Driven two-photon Jaynes–Cummings model: bounds on ⟨a†a⟩

A doublet (σz = ±1, σ₊ = σ₋† = |↑⟩⟨↓|) couples to an untruncated oscillator a. In units of a's quantum,
H = a†a + 0.5σz + 0.6(a²σ₊ + a†²σ₋) + 1.5(σ₊ + σ₋).
Enclose ⟨a†a⟩ in the lowest of the states that H connects to |1,↓⟩ (one quantum).

Bounds are rounded outwards (lower ones down, upper ones up), and pivots are rounded down. Widths come from the printed numbers.

a²σ₊ annihilates |1,↓⟩, and σ₊ and a†²σ₋ alternately generate |1,↓⟩, |1,↑⟩, |3,↓⟩, |3,↑⟩, |5,↓⟩, …. In this chain d(n) = ⟨n|H|n⟩ and β(n) = ⟨n−1|H|n⟩², counting sites from 0.
|2j+1,↓⟩: d(2j) = (2j+1) − 0.5 = 2j + 0.5, β(2j) = 0.36(2j+1)(2j).
|2j+1,↑⟩: d(2j+1) = (2j+1) + 0.5 = 2j + 1.5, β(2j+1) = 2.25.
Thus d = 0.5, 1.5, 2.5, 3.5, 4.5, 5.5, 6.5, 7.5, … and β = 0, 2.25, 2.16, 2.25, 7.2, 2.25, 15.12, 2.25, ….

The lowest state is a trial state for H + εa†a, whose lowest level therefore obeys E(ε) ≤ E(0) + ε⟨a†a⟩. So E(0) is needed from above, and E(±ε) from below. The state ψ = (100, −94, 52, −27, 15, −5, 3) has Σψ² = 22528 and Σdψ² = 5000 + 13254 + 6760 + 2551.5 + 1012.5 + 137.5 + 58.5 = 28774, and the links subtract 2(9400√2.25 + 4888√2.16 + 1404√2.25 + 405√7.2 + 75√2.25 + 15√15.12) ≥ 49294.8, so ⟨H⟩ ≤ (28774 − 49294.8)/22528 ≤ −0.9109. Its own value of a†a, (10000 + 8836 + 8112 + 2187 + 1125 + 125 + 63)/22528 ≈ 1.35, is no bound.

For ε = 0.05, d(2j) = 2.1j + 0.55 and d(2j+1) = 2.1j + 1.55. For any weight q > 0, a link can lower the energy by at most qψ(n)² + (β/q)ψ(n−1)², by a completed square. So H ≥ diag R, with R(n) = d(n) − q(n) − β(n+1)/q(n+1) and q(0) = 0. The weights q(2j) = 0.8(2j+1) and q(2j+1) = 3 give, for n ≥ 1,
R(2j) = 2.1j + 0.55 − 0.8(2j+1) − 0.75 = 0.5j − 1,
R(2j+1) = 2.1j + 1.55 − 3 − 0.45(2j+2) = 1.2j − 2.35.
Beyond site 7, R(n) ≥ R(8) = 1 ≥ x = −0.8448, so there the pivots of H − x, eliminated inwards by p(n) = d(n) − x − β(n+1)/p(n+1), are at least q(n). From q(8) = 7.2, rounding down:
p(7): 8.6948 − 25.92/7.2 → 5.0948
p(6): 7.6948 − 2.25/5.0948 → 7.2531
p(5): 6.5948 − 15.12/7.2531 → 4.5101
p(4): 5.5948 − 2.25/4.5101 → 5.0959
p(3): 4.4948 − 7.2/5.0959 → 3.0818
p(2): 3.4948 − 2.25/3.0818 → 2.7647
p(1): 2.3948 − 2.16/2.7647 → 1.6135
p(0): 1.3948 − 2.25/1.6135 → 0.0003
All are positive, so E(0.05) ≥ −0.8448.

For ε = −0.05, d(2j) = 1.9j + 0.45 and d(2j+1) = 1.9j + 1.45. The same q gives R(2j) = 0.3j − 1.1 and R(2j+1) = j − 2.45. Beyond site 7, R(n) ≥ R(8) = 0.1 ≥ x = −0.9801, and from q(8) = 7.2:
p(7): 8.1301 − 25.92/7.2 → 4.5301
p(6): 7.1301 − 2.25/4.5301 → 6.6334
p(5): 6.2301 − 15.12/6.6334 → 3.9507
p(4): 5.2301 − 2.25/3.9507 → 4.6605
p(3): 4.3301 − 7.2/4.6605 → 2.7852
p(2): 3.3301 − 2.25/2.7852 → 2.5222
p(1): 2.4301 − 2.16/2.5222 → 1.5737
p(0): 1.4301 − 2.25/1.5737 → 0.0003
So E(−0.05) ≥ −0.9801.

Hence ⟨a†a⟩ ≥ (−0.8448 + 0.9109)/0.05 = 1.322 and ⟨a†a⟩ ≤ (−0.9109 + 0.9801)/0.05 = 1.384. With more digits in the energies, and ⟨a†a⟩ ≈ 1.35 as the scale:
last site kept | ε | lower | upper | width/⟨a†a⟩
3 | ±0.1 | 0.89 | 1.80 | 0.67
3 | ±0.01 | −2.81 | 5.50 | 6.2
3 | ±0.001 | −40.2 | 42.8 | 61
7 | ±0.1 | 1.311 | 1.406 | 0.070
7 | ±0.01 | 1.339 | 1.364 | 0.019
7 | ±0.001 | 1.27 | 1.43 | 0.12
13 | ±0.1 | 1.311 | 1.405 | 0.070
13 | ±0.01 | 1.3466 | 1.3557 | 0.0067
13 | ±0.001 | 1.35060 | 1.35151 | 6.7e-4

The curvature −E″(0) ≈ 0.90 adds about 0.90|ε| to the width at small ε, while errors in the energies are divided by |ε|. From the row with last site 13 and ε = ±0.001, 1.35060 ≤ ⟨a†a⟩ ≤ 1.35151.